Ising square-lattice fragment of six spins with a uniform cavity mode

With Pauli matrices X, Y, Z, and no cut-off on the quanta, whose energy is the unit,
H = h + a†a + gV(a + a†), g = 0.3,
h = X₁ + X₂ + X₃ + X₄ + X₅ + X₆ + 0.25(Z₁Z₂ + Z₂Z₃ + Z₂Z₅ + Z₂Z₆ + Z₃Z₄ + Z₄Z₅),
V = Z₁ + Z₂ + Z₃ + Z₄ + Z₅ + Z₆.
Enclose the lowest energy E.

Bounds are rounded outwards (lower ones down, upper ones up). Gaps come from the printed numbers.

h has the lowest level −6.096. With |A|² = A†A, dropping |a + gV|² leaves h − 0.09V² ≥ −6.631, where
V² = 6 + 2(Z₁Z₂ + Z₁Z₃ + Z₁Z₄ + Z₁Z₅ + Z₁Z₆ + Z₂Z₃ + Z₂Z₄ + Z₂Z₅ + Z₂Z₆ + Z₃Z₄ + Z₃Z₅ + Z₃Z₆ + Z₄Z₅ + Z₄Z₆ + Z₅Z₆).
The bound ignores the commutators
C = [h, V] = −2i(Y₁ + Y₂ + Y₃ + Y₄ + Y₅ + Y₆),
D = [V, C] = −4(X₁ + X₂ + X₃ + X₄ + X₅ + X₆),
C†C = 24 + 8(Y₁Y₂ + Y₁Y₃ + Y₁Y₄ + Y₁Y₅ + Y₁Y₆ + Y₂Y₃ + Y₂Y₄ + Y₂Y₅ + Y₂Y₆ + Y₃Y₄ + Y₃Y₅ + Y₃Y₆ + Y₄Y₅ + Y₄Y₆ + Y₅Y₆).

Eigenstates have ⟨[H, Va]⟩ = ⟨(C − V)a − gV²⟩ = 0. Adding cg times this and its adjoint turns the square into |a + g(1 − c)V − gcC|², and leaves h − g²[(1 + c²)V² − c(1 − c)D + c²C†C]. Its lowest level, a lower bound on E for any c, is at least −6.414 at c = 0.15, −6.388 at 0.2, −6.384 at 0.25, −6.405 at 0.3 and −6.525 at 0.4 (near the best of eleven values tried, 20 ms in all). For c = 0.25 the operator is
h − 0.095625V² + 0.016875D − 0.005625C†C = −0.70875 + 0.9325(X₁ + X₂ + X₃ + X₄ + X₅ + X₆) − 0.045(Y₁Y₂ + Y₁Y₃ + Y₁Y₄ + Y₁Y₅ + Y₁Y₆ + Y₂Y₃ + Y₂Y₄ + Y₂Y₅ + Y₂Y₆ + Y₃Y₄ + Y₃Y₅ + Y₃Y₆ + Y₄Y₅ + Y₄Y₆ + Y₅Y₆) + 0.05875(Z₁Z₂ + Z₂Z₃ + Z₂Z₅ + Z₂Z₆ + Z₃Z₄ + Z₄Z₅) − 0.19125(Z₁Z₃ + Z₁Z₄ + Z₁Z₅ + Z₁Z₆ + Z₂Z₄ + Z₃Z₅ + Z₃Z₆ + Z₄Z₆ + Z₅Z₆).

The adiabatic bound works with the coordinate q = (a + a†)/2 instead. The zero-point energy of an oscillator of frequency κ gives a†a ≥ (1 − κ²)q² − (1 − κ)/2, and what is left can be minimized at each q. The lowest level of h + 0.6qV is concave in q, so it lies above its chords, and its slope is at most 3.6 in size. At q = 0, ±0.4, …, ±2.4 it is at least −6.096, −6.213, −6.553, −7.095, −7.813, −8.679, −9.666. With κ = 0.55 the worst piece is −5.873 − 0.85q + 0.6975q² − 0.225, at q ≈ 0.609, so E ≥ −6.357. A finer and wider grid gives −6.332 at κ = 0.55, and a coherent state at q = 0 gives E ≤ −6.095.

Ritz gives −6.224 with 1 quantum, −6.253 with 2, −6.26447 with 4 and −6.2651949 with 8. From below, E ≥ x if every 64×64 pivot Fₙ = h + n − x − (n + 1)g²VFₙ₊₁⁻¹V is positive, where a completed square shows Fₙ ≥ n/2 for large n. With that and Ritz at 24 quanta, E is in [−6.2651963, −6.2651962] (0.1 s). Relative to the shift from h's level (≈ 0.169) the gaps are 216% (square), 70% (commutator) and 40% (adiabatic).

uncertified means | h | V² | D | C†C
lowest level at c = 0 | −5.95 | 7.51 | 23.59 | 19.01
at c = 0.25 | −5.99 | 7.08 | 23.59 | 20.29
Ritz state, with ⟨a†a⟩ ≈ 0.12 | −5.91 | 6.29 | 23.11 | 28.22

As g varies, with the lower bounds on the left:
g | square | commutator (c) | adiabatic (κ) | E | coherent state
0.075 | −6.124 | −6.110 (0.2) | −6.111 (0.97) | [−6.104, −6.103] | −6.095
0.15 | −6.210 | −6.154 (0.2) | −6.146 (0.9) | [−6.130, −6.129] | −6.095
0.225 | −6.368 | −6.237 (0.2) | −6.222 (0.75) | [−6.179, −6.178] | −6.095
0.3 | −6.631 | −6.384 (0.25) | −6.332 (0.55) | [−6.266, −6.265] | −6.095
0.45 | −8.030 | −7.724 (0.15) | −7.861 (0.05) | [−7.458, −7.457] | −7.371
0.6 | −12.456 | −12.369 (0.05) | −12.750 (0) | [−12.268, −12.267] | −12.248